Two strictly correlated electrons in a nanocrystal of 11 cubes

In continuous space, the density ρ is constant on unit cubes, listed with their lowest corners: A (0,0,0) 0.1, B (1,0,0) 0.1, C (1,0,1) 0.2, D (2,0,1) 0.1, E (3,0,1) 0.1, F (1,1,1) 0.8, G (1,0,2) 0.1, H (2,0,2) 0.1, J (3,0,2) 0.1, K (1,1,2) 0.2, L (2,1,2) 0.1. Pairs at distance d repel with w = 1/d. V is the least mean repulsion of any plan, a joint distribution of the 2 positions with density ρ.

Bounds on V are rounded outwards (lower ones down, upper ones up). Gaps come from the printed numbers.

With ∫rρ = (3.6, 2.1, 3.4) and ∫r²ρ = 17.20, the mean d² of a pair is at most 2(17.20 − 28.93/2) = 5.47, which would need a fixed centre of mass. As w is falling and convex in d², V ≥ 0.427.

A plan on cell centres becomes a continuous one, with the same distances, when all particles slide together across their cells. This one gives V ≤ 0.626:
probability | cells | d² | repulsion, rounded
0.1 | AF | 3 | 0.577
0.1 | BF | 2 | 0.707
0.2 | CK | 2 | 0.707
0.1 | DF | 2 | 0.707
0.1 | EF | 5 | 0.447
0.1 | FG | 2 | 0.707
0.1 | FH | 3 | 0.577
0.1 | FJ | 6 | 0.408
0.1 | FL | 2 | 0.707

For a lower bound, take any plan and round each coordinate up or down at random, independently and without bias, to a mesh of spacing h. That adds a variance of h²/6 on average, so if w″ ≤ κ the repulsion rises by at most κh²/6 for each pair and axis, or κh²/2 in all. Lowering 1/d to (3c² − d²)/(2c³) for d < c makes κ = 2/c³. Whatever the plan, each cell's weight goes equally to its corners, giving node occupations m. So for any potential u on the nodes, the rounded plan costs at least the mesh bound, Σmu + min(repulsion − Σu), minimized over all their configurations. For h = 1 and c = 2.2, with an optimal u rounded:
y = 0, z = 0, x = 0, 1, 2: m = 0.0125, 0.025, 0.0125; u = 0, 0.063, 0.083
y = 1, z = 0, x = 0, 1, 2: m = 0.0125, 0.025, 0.0125; u = 0.02, 0.114, 0.141
y = 0, z = 1, x = 0, 1, 2, 3, 4: m = 0.0125, 0.05, 0.05, 0.025, 0.0125; u = 0.063, 0.138, 0.177, 0.102, 0.015
y = 1, z = 1, x = 0, 1, 2, 3, 4: m = 0.0125, 0.15, 0.15, 0.025, 0.0125; u = 0.114, 0.255, 0.301, 0.161, 0.03
y = 2, z = 1, x = 1, 2: m = 0.1, 0.1; u = 0.208, 0.247
y = 0, z = 2, x = 1, 2, 3, 4: m = 0.0375, 0.0625, 0.05, 0.025; u = 0.177, 0.216, 0.122, 0.03
y = 1, z = 2, x = 1, 2, 3, 4: m = 0.1625, 0.2, 0.0625, 0.025; u = 0.301, 0.348, 0.208, 0.047
y = 2, z = 2, x = 1, 2, 3: m = 0.125, 0.1375, 0.0125; u = 0.247, 0.286, 0.161
y = 0, z = 3, x = 1, 2, 3, 4: m = 0.0125, 0.025, 0.025, 0.0125; u = 0.102, 0.122, 0.094, 0.015
y = 1, z = 3, x = 1, 2, 3, 4: m = 0.0375, 0.0625, 0.0375, 0.0125; u = 0.161, 0.208, 0.114, 0.03
y = 2, z = 3, x = 1, 2, 3: m = 0.025, 0.0375, 0.0125; u = 0.122, 0.161, 0.094
Rounded down, Σmu is 0.4341 and the minimum is −0.0158, with particles at (2, 0, 1) and (2, 2, 2).

Finer meshes, with upper bounds from sliding plans across cells of side h (the best of which stands for V in gap/V), give
h | nodes | c | mesh bound | κh²/2, rounded up | V ≥ | V ≤ | gap/V | time
1 | 40 | 2.2 | 0.418 | 0.094 | 0.324 | 0.626 | 61% | 0.02 s
1/2 | 183 | 2 | 0.464 | 0.032 | 0.432 | 0.519 | 18% | 0.07 s
1/3 | 496 | 1.9 | 0.476 | 0.017 | 0.459 | 0.503 | 8.9% | 0.3 s
1/4 | 1045 | 1.9 | 0.4794 | 0.0092 | 0.4702 | 0.4967 | 5.3% | 1 s

Averages over the finest plan (uncertified):
one electron in | its partner's position | distance
A, around (0.5, 0.5, 0.5) | (1.9, 1.3, 1.8) | 2.2
B, around (1.5, 0.5, 0.5) | (1.6, 1.4, 2.2) | 2.1
C, around (1.5, 0.5, 1.5) | (1.8, 1.8, 1.9) | 1.8
D, around (2.5, 0.5, 1.5) | (1.2, 1.7, 1.8) | 1.9
E, around (3.5, 0.5, 1.5) | (1.3, 1.3, 1.8) | 2.4
F, around (1.5, 1.5, 1.5) | (2.2, 0.6, 1.9) | 2.1
G, around (1.5, 0.5, 2.5) | (1.7, 1.7, 1.2) | 1.9
H, around (2.5, 0.5, 2.5) | (1.3, 1.6, 1.3) | 2.1
J, around (3.5, 0.5, 2.5) | (1.5, 1.3, 1.5) | 2.5
K, around (1.5, 1.5, 2.5) | (1.7, 0.8, 1.0) | 1.9
L, around (2.5, 1.5, 2.5) | (1.2, 1.0, 1.3) | 2.0